Enclosing the natural occupation numbers of AuCN

AuCN is linear, in the order Au–C–N along z. It has Au–C = 1.94 Å and C–N = 1.16 Å. Ĥ is the Coulomb Hamiltonian of 10 electrons (22 more are frozen) in 9 orbitals: 1δ⁴ 3π⁴ 8σ² of Hartree–Fock (RHF) in def2-TZVP (whose core potential replaces a further 60 electrons, not counted in the labels), and the span of their 4 most occupied MP2 natural virtuals. Its rounded integrals define a finite-basis problem, not the continuum one. Energies are in mEh, with totals counted from E(RHF) = −227.125 Eh. The Fock levels are 1δ −523, 3π −429, 8σ −429, 4π 345 and 5π 695. Percentages are uncertified weights of vectors in excitations i → a of the RHF determinant (only the largest are listed).

ψ is the lowest of 1374 ¹A₁ states (in C₂v), and n₁ ≥ … ≥ n₉ are the eigenvalues of its spin-summed one-electron density matrix. Given sharp floors L under its energy and β under the next level, bound them from the energies E and occupations of trial states φ: configuration interaction truncated by excitation rank. Bounds are rounded outwards. Widths are taken from the printed bounds; other table entries, intermediate steps and diagnostics use unrounded values.

As an exception, sums of occupations come from their rounded bounds. The margin (±) from Weyl's inequality is rounded up.

The second ¹A₁ level (97% 3π → 4π), rounded down, is β = 339. A verified Cholesky factorization of Ĥ − β plus a rank-one term proves that only ψ lies below it (this step needs the whole matrix, and is not timed below). A converged Temple bound gives L ≈ −76.9743. By Eckart, the angle between φ and ψ has sin²θ ≤ (E − L)/(β − L). Half of any orbital's occupation is a probability, sin²α, and no measurement separates two states by more than their angle, so α moves by at most θ. By min–max this holds for each n_k.

CISD lies 2.9854 above L, so θ ≤ arcsin √(2.9854/415.974) ≈ 0.08482. Its n₆ = 0.0430 has α = 0.1472, so ψ's lies between 2 sin²(0.1472 − θ) and 2 sin²(0.1472 + θ), in [0.007, 0.106]. Its n₅ = 1.9572 has α = 1.4240, so ψ's lies between 2 sin²(1.4240 − θ) and 2 sin²(1.4240 + θ), in [1.894, 1.993]. Weyl's inequality with the trace distance gives only n₆ = 0.0430 ± 0.170, which does not even prove it positive. The last column divides by the uncertified true n₆ = 0.0487.
φ | dimension | ms to find φ | E − L | θ ≤ | true θ (uncertified) | n₅ of φ | of ψ | n₆ of φ | of ψ | width/n₆
RHF | 1 | <0.1 | 77.0 | 0.445 | 0.24 | 2 | [1.629, 2] | 0 | [0, 0.371] | 7.6
CISD | 67 | 0.4 | 2.99 | 0.0849 | 0.038 | 1.9572 | [1.894, 1.993] | 0.0430 | [0.007, 0.106] | 2.0
CISDT | 279 | 4 | 2.90 | 0.0837 | 0.038 | 1.9571 | [1.895, 1.992] | 0.0432 | [0.008, 0.105] | 2.0
CISDTQ | 732 | 37 | 0.0306 | 0.00859 | 0.0029 | 1.9517 | [1.946, 1.957] | 0.0486 | [0.043, 0.055] | 0.25
CISDTQ5 | 1116 | 130 | 0.0288 | 0.00833 | 0.0028 | 1.9517 | [1.946, 1.957] | 0.0486 | [0.043, 0.054] | 0.23
CISDTQ56 | 1328 | 210 | 5.46×10⁻⁵ | 0.000363 | 0.00010 | 1.9516 | [1.95137, 1.95183] | 0.0487 | [0.04849, 0.04895] | 0.0094

With CISDTQ56's θ ≤ 0.000363:
occupation | φ's natural orbital | in φ | α | in ψ
n₁, n₂ | 100% 1δ | 1.99630 | 1.52776 | [1.99623, 1.99637]
n₃ | 100% 8σ | 1.99076 | 1.50277 | [1.99066, 1.99086]
n₄, n₅ | 100% 3π | 1.95160 | 1.41460 | [1.95137, 1.95183]
n₆, n₇ | 97% 4π | 0.04872 | 0.15671 | [0.04849, 0.04895]
n₈, n₉ | 97% 5π | 0.00801 | 0.06331 | [0.00791, 0.00810]

The weak occupations, from n₆ on, add up to [0.1128, 0.1141], while 10 less the others gives [0.1127, 0.1142]. Between 0.02 and 1.98, a common rule for choosing active orbitals, lie n₄ to n₇, and provably no others. Lowering L by 0.1 would widen n₆ to [0.039, 0.059], by 1 to [0.023, 0.084] and by 10 to [0, 0.187].